The vertical singlet–triplet gap of 2-chlorofuran, by partitioning

2-Chlorofuran, C₄H₃ClO, is the planar ring O–C(Cl)–CH–CH–CH, numbered 1 to 5 in that order, with Cl6 on C2. The ring atoms lie on a circle in the yz plane, with z pointing from its centre to O1 and numbers increasing from +z towards +y, and outside bonds are radial. It has O1–C2 = 1.34, C2–C3 = 1.38, C3–C4 = 1.43, C4–C5 = 1.37, C5–O1 = 1.35, C2–Cl6 = 1.71 and C–H = 1.09 Å. Ĥ is the Coulomb Hamiltonian of 8 π electrons (44 more are frozen) in 6 orbitals: π₁² π₂² π₃² π₄² of Hartree–Fock (RHF) in cc-pVDZ, and the 2 virtual π combinations closest to the STO-3G space. Its rounded integrals define a finite-basis problem, not the continuum one. Energies are in mEh, with totals counted from E(RHF) = −687.550 Eh. The Fock levels are π₁ −664 (58% on O1), π₂ −505 (82% on Cl6), π₃ −403 (38% on C4), π₄ −316 (32% on C5), π₅ 235 (33% on C2) and π₆ 338 (38% on C4). Percentages are uncertified weights of orbitals on atoms and, below, of vectors in excitations i → a of the RHF determinant (only the largest are listed). The active orbitals are then relaxed to minimize the mean energy of the two states below (CASSCF), and keep their names.

Bound G = E(triplet) − E(singlet) between the lowest states of each spin in these orbitals (labels in Cs), from growing sets of perturbatively selected configurations. Bounds are rounded outwards. Widths are taken from the printed bounds; other table entries, intermediate steps and diagnostics use unrounded values.

As an exception, the bounds on G come from the printed bounds on the two energies. The Ritz bound U is rounded up.

Each set starts from the heaviest configuration in its spin's lowest state, as found by an untimed diagonalization. The kept configurations give a Ritz bound U, with residual r. Replacing Ĥ's block among the others by anything smaller gives a lower bound, as a small Schur complement. Two choices are a flat floor q, and a scaled diagonal U + κ(D − U), with D each configuration's mean energy. The best q and κ are found from that whole block, and proved by Cholesky factorizations. For small r, the scaled bound is usually about U − e₂/κ, where e₂ = Σr²/(D − U) is the second-order correction.

The singlet (105 ¹A′ states) starts from RHF's occupations. Its largest second-order terms are 12.2 (π₃ π₄ → π₅ π₆), 11.1 (π₄² → π₅²) and 5.81 (π₄² → π₆²). With a residual norm of 193.66 and q = 201, the flat bound is 101.57 − √(99.43² + 193.66²) ≈ −116.2.
kept | ms | U | ‖r‖ | q | flat bound | e₂ | κ | scaled bound | state that limits κ
1 | 6 | 2.2 | 194 | 201 | −116.2 | 50.1 | 0.37 | −96.5 | 25% π₃ → π₅
4 | 5 | −24.0 | 153 | 263 | −92.8 | 25.6 | 0.54 | −69.0 | 26% π₃ → π₅
7 | 5 | −36.6 | 116 | 264 | −77.8 | 12.7 | 0.61 | −57.1 | 17% π₂ π₄ → π₅²
15 | 5 | −47.7 | 59.4 | 267 | −59.7 | 2.87 | 0.64 | −52.4 | 20% π₄ → π₅
28 | 5 | −50.0 | 33.0 | 375 | −52.9 | 0.797 | 0.68 | −51.4 | 27% π₁ → π₆
47 | 8 | −50.76 | 14.7 | 397 | −51.32 | 0.133 | 0.71 | −50.97 | 41% π₁ → π₆
With 28 kept, the scaled bound is 0.49 under the uncertified −50.911, and the flat one 2.0. Plain U − e₂ is no bound: with 1 kept it gives −47.9, above that −50.911.

The triplet (105 ³A′ states) starts from π₄ → π₅. Left outside is a state that is 49% π₃ → π₅, too low for a useful κ. With a residual norm of 163.68 and q = 154, the flat bound is 155.72 − √(1.72² + 163.68²) ≈ −8.0.
kept | ms | U | ‖r‖ | q | flat bound | e₂ | κ | scaled bound | state that limits κ
1 | 3 | 157.5 | 164 | 154 | −8.0 | – | – | – | 49% π₃ → π₅
3 | 5 | 133.9 | 153 | 155 | −10.4 | 36.2 | 0.11 | 13.4 | 46% π₃ → π₅
7 | 5 | 108.4 | 93.0 | 156 | 20.7 | 11.1 | 0.22 | 58.1 | 44% π₃ → π₅
15 | 5 | 98.9 | 61.1 | 157 | 45.4 | 4.23 | 0.25 | 81.9 | 43% π₃ → π₅
29 | 6 | 96.3 | 46.0 | 248 | 78.0 | 1.78 | 0.59 | 93.0 | 65% π₄ → π₆
47 | 8 | 94.73 | 23.5 | 551 | 93.39 | 0.434 | 0.72 | 94.08 | 24% π₁ π₄ → π₅ π₆
With 29 kept, the scaled bound is 1.2 under the uncertified 94.244, and the flat one 16. Plain U − e₂ is no bound: with 3 kept it gives 97.7, above that 94.244. Ignoring the signs outside the kept 29, as Gershgorin's discs do, would cut κ from 0.59 to 0.05.

Row by row, with the better lower bound, G lies in [−10.2, 254.0], [37.4, 202.9], [94.7, 165.5], [129.6, 151.3], [143.0, 147.7] and [144.84, 145.70]. The last is [3.941, 3.965] eV, with a width of 0.59% of the uncertified |G| = 145.2 mEh. In this space the singlet is lower, as row 2 is the first to show.